Building a superpotential for the cosh potential, one function at a time

In the continuum in three dimensions, H = −∇² + V(r) (ħ = 1, mass ½), with V(r) = 8 cosh(r). Bound the lowest level E with ℓ = 0 and with ℓ = 1 by factorizing H. Errors are relative to the kinetic energy.

Bounds are rounded outwards (lower ones down, upper ones up). Errors come from the printed numbers, unless stated otherwise.

For ℓ = 0 and any φ(r), let A = d/dr − 1/r + φ. On reduced radial functions H = A†A + L, where L = V + φ′ + 2φ/r − φ², so E ≥ inf L (Barta), as A†A ≥ 0. If the solution of Au = 0 has a finite norm and energy, it gives the upper bound ⟨L⟩. Maximizing inf L is a convex problem. Of 27 candidate terms, each step adds the one that does best and can be rounded and proved in interval arithmetic, with near ties going to the shorter formula. A few of the others, picked by rank, are compared with it, using unrounded and uncertified optima. The tables give each step's bounds, L at a few radii, and the time to round and prove the lower bound. Errors are measured from the middle of the node count's interval.

1. Alone, r/√(4 + r²) leaves an error of 13%. Using r/(4 + r²) instead would make it 1.7 times as large, and using r e^(−0.25r²) instead would make it 1.9 times as large. With φ = 4.4r/√(4 + r²), L = 8 cosh(r) + 13.2/√(4 + r²) − 19.36r²/(4 + r²) − 4.4r²/(4 + r²)^(3/2) ≥ 13.87, tightest at r ≈ 0.84. Here u = r exp(−4.4√(4 + r²)).
2. Adding r e^(−0.25r²) removes 98% of the error. That gain would be 87% as large with r/(4 + r²), under 1% with 1/√r and under 1% with a constant. With φ = 9.34r/√(4 + r²) − 2.5652r e^(−0.25r²), L = 8 cosh(r) + 28.02/√(4 + r²) − 87.2356r²/(4 + r²) − 9.34r²/(4 + r²)^(3/2) − 7.6956e^(−0.25r²) + 1.2826r²e^(−0.25r²) + 47.917936r²e^(−0.25r²)/√(4 + r²) − 6.58025104r²e^(−0.5r²) ≥ 14.2906, tightest at r ≈ 0.66 and 1.4. Here u = r exp(−9.34√(4 + r²) − 5.1304e^(−0.25r²)).
3. Adding r e^(−4r²) removes 38% of the error. That gain would be 84% as large with r/√(0.25 + r²), under 1% with 1/√r and under 1% with a constant. With φ = 9.32r/√(4 + r²) − 2.5542r e^(−0.25r²) − 0.008r e^(−4r²), φ′ = 37.28/(4 + r²)^(3/2) + 1.2771(r² − 2)e^(−0.25r²) + 0.008(8r² − 1)e^(−4r²) and L ≥ 14.2931, tightest at r ≈ 0, 0.68 and 1.3.

A validated node count gives 14.2971885 < E < 14.2971886, with a kinetic energy near 3.29.
step | lower | error | upper | error | L(0.1) | L(0.43) | L(0.74) | L(1.1) | L(2) | time
1 | 13.87 | 13% | 14.41 | 3.4% | 14.58 | 14.25 | 13.90 | 14.19 | 24.31 | 30 ms
2 | 14.2906 | 0.20% | 14.297269 | 0.0024% | 14.3130 | 14.2967 | 14.2913 | 14.2968 | 15.159 | 0.1 s
3 | 14.2931 | 0.12% | 14.297280 | 0.0028% | 14.2938 | 14.2949 | 14.2933 | 14.2961 | 15.203 | 0.2 s

Refitting without one term multiplies the final unrounded error by 180 (r/√(4 + r²)), 89 (r e^(−0.25r²)) and 1.6 (r e^(−4r²)). At step 2 the dual optimum (uncertified), the lowest-energy distribution that these terms can't rule out, puts probabilities 0.82 and 0.18 at r ≈ 0.652 and 1.36. Its ⟨r⟩ ≈ 0.779 and ⟨V⟩ ≈ 11.0 compare with the true 0.764 and 11.0.

For ℓ = 1, L = V + φ′ + 4φ/r − φ².

1. Alone, r/√(25 + r²) leaves an error of 5.1%. Using r/(25 + r²) instead would make it 1.3 times as large, and using r e^(−0.04r²) instead would make it 1.4 times as large. With φ = 11r/√(25 + r²), L = 8 cosh(r) + 55/√(25 + r²) − 121r²/(25 + r²) − 11r²/(25 + r²)^(3/2) ≥ 18.39, tightest at r ≈ 1.0. Here u = r² exp(−11√(25 + r²)).
2. Adding r e^(−0.04r²) removes 98% of the error. That gain would be 95% as large with r/(25 + r²). With φ = 41.7r/√(25 + r²) − 6.2049r e^(−0.04r²), L = 8 cosh(r) − 31.0245e^(−0.04r²) + 0.496392r²e^(−0.04r²) + 208.5/√(25 + r²) − 38.50078401r²e^(−0.08r²) + 517.48866r²e^(−0.04r²)/√(25 + r²) − 1738.89r²/(25 + r²) − 41.7r²/(25 + r²)^(3/2) ≥ 18.6752, tightest at r ≈ 0 and 1.2. Here u = r² exp(−41.7√(25 + r²) − 77.56125e^(−0.04r²)).
3. Adding r/(25 + r²) removes 90% of the error. That gain would be 80% as large with r e^(−r²). With φ = 41.2r/√(25 + r²) − 8.34r e^(−0.04r²) + 55.9088r/(25 + r²), φ′ = 1030/(25 + r²)^(3/2) + 0.3336(2r² − 25)e^(−0.04r²) − 55.9088(5 + r)(r − 5)/(25 + r²)² and L ≥ 18.67947, tightest at r ≈ 0.84 and 1.5.

A validated node count gives 18.67995385 < E < 18.67995387, with a kinetic energy near 5.66.
step | lower | error | upper | error | L(0.3) | L(0.67) | L(0.99) | L(1.3) | L(2) | time
1 | 18.39 | 5.1% | 18.719 | 0.69% | 18.90 | 18.59 | 18.40 | 18.62 | 23.34 | 30 ms
2 | 18.6752 | 0.084% | 18.679980 | 0.00046% | 18.6764 | 18.6780 | 18.6767 | 18.6757 | 18.873 | 0.1 s
3 | 18.67947 | 0.0085% | 18.67995456 | 0.000012% | 18.68107 | 18.67966 | 18.67959 | 18.67979 | 18.7066 | 0.2 s

At step 3 the dual optimum (uncertified), the lowest-energy distribution that these terms can't rule out, puts probabilities 0.74 and 0.26 at r ≈ 0.84 and 1.5. Its ⟨r⟩ ≈ 1.01 and ⟨V⟩ ≈ 13.0 compare with the true 1.00 and 13.0.

These factorizations alone put the excitation energy between 4.3822 and 4.3869.